Barta's bound for the XXZ model on a polyhedron of 6 triangles and 12 quadrilaterals

For 17 spins 1/2, H = Σ (−SᵢˣSⱼˣ − SᵢʸSⱼʸ + SᵢᶻSⱼᶻ) over 33 bonds: the path 1–2–…–17, 1–4, 1–7, 2–6, 3–5, 4–7, 4–10, 5–7, 5–9, 8–10, 8–17, 9–13, 11–13, 11–16, 11–17, 12–15, 13–17, 14–17. Bound the lowest energy E with total Sᶻ = 1/2, and the step from E to the lowest energy with Sᶻ = 3/2.

Bounds are rounded outwards (lower ones down, upper ones up) unless marked “about”. Errors and the step's range come from the printed bounds.

Every exchange element is −1/2, though the graph has odd loops, so E ≥ min Hψ/ψ for any ψ > 0 on the 24,310 configurations with 8 spins down. If a counts antiparallel bonds, ψ = 1 has Hψ/ψ = 8.25 − a. As a is at most 25 and averages 33×2×8×9/(17×16) = 297/17, −16.75 ≤ E ≤ −9.220.

Take ψ = tᵃ with t = 1.25. Exchanging an antiparallel bond's spins adds −½t^(the change in a) to the diagonal energy. The worst configuration at 12 of the 21 values of a:
a | configurations | down spins of the worst | Hψ/ψ
25 | 36 | {2,4,5,7,8,11,13,15} | −4.25 − ½(2 + 3t⁻¹ + 12t⁻² + 2t⁻³ + 6t⁻⁴) ≥ −12.031
23 | 480 | {2,4,5,7,9,11,13,15} | −3.25 − ½(2t² + t + 5 + t⁻¹ + 8t⁻² + t⁻³ + 5t⁻⁴) ≥ −12.178
21 | 1626 | {1,3,5,6,9,11,13,15} | −2.25 − ½(t⁴ + 4t² + 4 + t⁻¹ + 8t⁻² + 3t⁻⁴) ≥ −12.171
19 | 3180 | {1,3,6,8,9,10,12,15} | −1.25 − ½(t⁵ + 2t³ + 4t² + 3t + 6t⁻² + 3t⁻⁴) ≥ −12.264
17 | 3678 | {2,4,7,8,9,10,12,15} | −0.25 − ½(t⁷ + t⁵ + t³ + 4t² + t + 4 + 4t⁻² + t⁻⁴) ≥ −12.372
15 | 2374 | {1,2,3,8,9,10,12,15} | 0.75 − ½(t⁵ + t⁴ + 4t³ + 6t² + t + 2) ≥ −12.216
14 | 1506 | {1,2,6,9…13} | 1.25 − ½(6t⁴ + 2t³ + 6t²) ≥ −12.715
13 | 654 | {2,3,5,6,9,11,12,13} | 1.75 − ½(9t⁴ + 3t² + t) ≥ −12.206
11 | 240 | {1,4,5,7,8,9,10,15} | 2.75 − ½(3t⁷ + 3t⁴ + 2t² + 3) ≥ −11.128
9 | 18 | {1,2,4,5,7,8,9,10} | 3.75 − ½(3t⁷ + 2t² + 2 + 2t⁻²) ≥ −6.606
7 | 6 | {1,3,4,5,7,8,9,10} | 4.75 − ½(3t⁷ + 2t⁴ + 2t²) ≥ −6.407
5 | 6 | {1…8} | 5.75 − ½(2t⁵ + t³ + 2) ≥ 0.721
The other values of a give at least −12.659, so E ≥ −12.715.

For comparison, H is half the sum of the stars of 3, 4 and 5 bonds around every site, with the minima −(3 + 2)/4, −(4 + 2)/4 and −(5 + 2)/4, so E ≥ ½(−8×1.25 − 3×1.5 − 6×1.75) = −12.5.

The eigenvector certifies −11.23119 ≤ E ≤ −11.23118. Barta's and Rayleigh's bounds, each optimized, with parameters counted after symmetry and errors relative to that upper end:
  tᵃ (1 parameter): −12.597 (12%) and −10.981 (2.2%)
  a factor per bond and site (8 parameters, 0.2 s): −11.966 (6.5%) and −11.034 (1.8%)
  + pairs at distance 2 (14 parameters, 0.2 s): −11.783 (4.9%) and −11.212 (0.17%)
  + all pairs (20 parameters, 0.3 s): −11.734 (4.5%) and −11.212 (0.17%)
Rayleigh's best t is about 1.310, and at its unrounded value Barta's bound is about −15.4.

With 7 spins down, such functions give [−11.322, −10.722]. So by them alone the step lies between −11.322 + 11.212 = −0.11 and −10.722 + 11.734 = 1.012, which doesn't even show its sign. That sector's eigenvector certifies [−10.74747, −10.74746], and the two eigenvectors narrow the difference to [0.48371, 0.48373].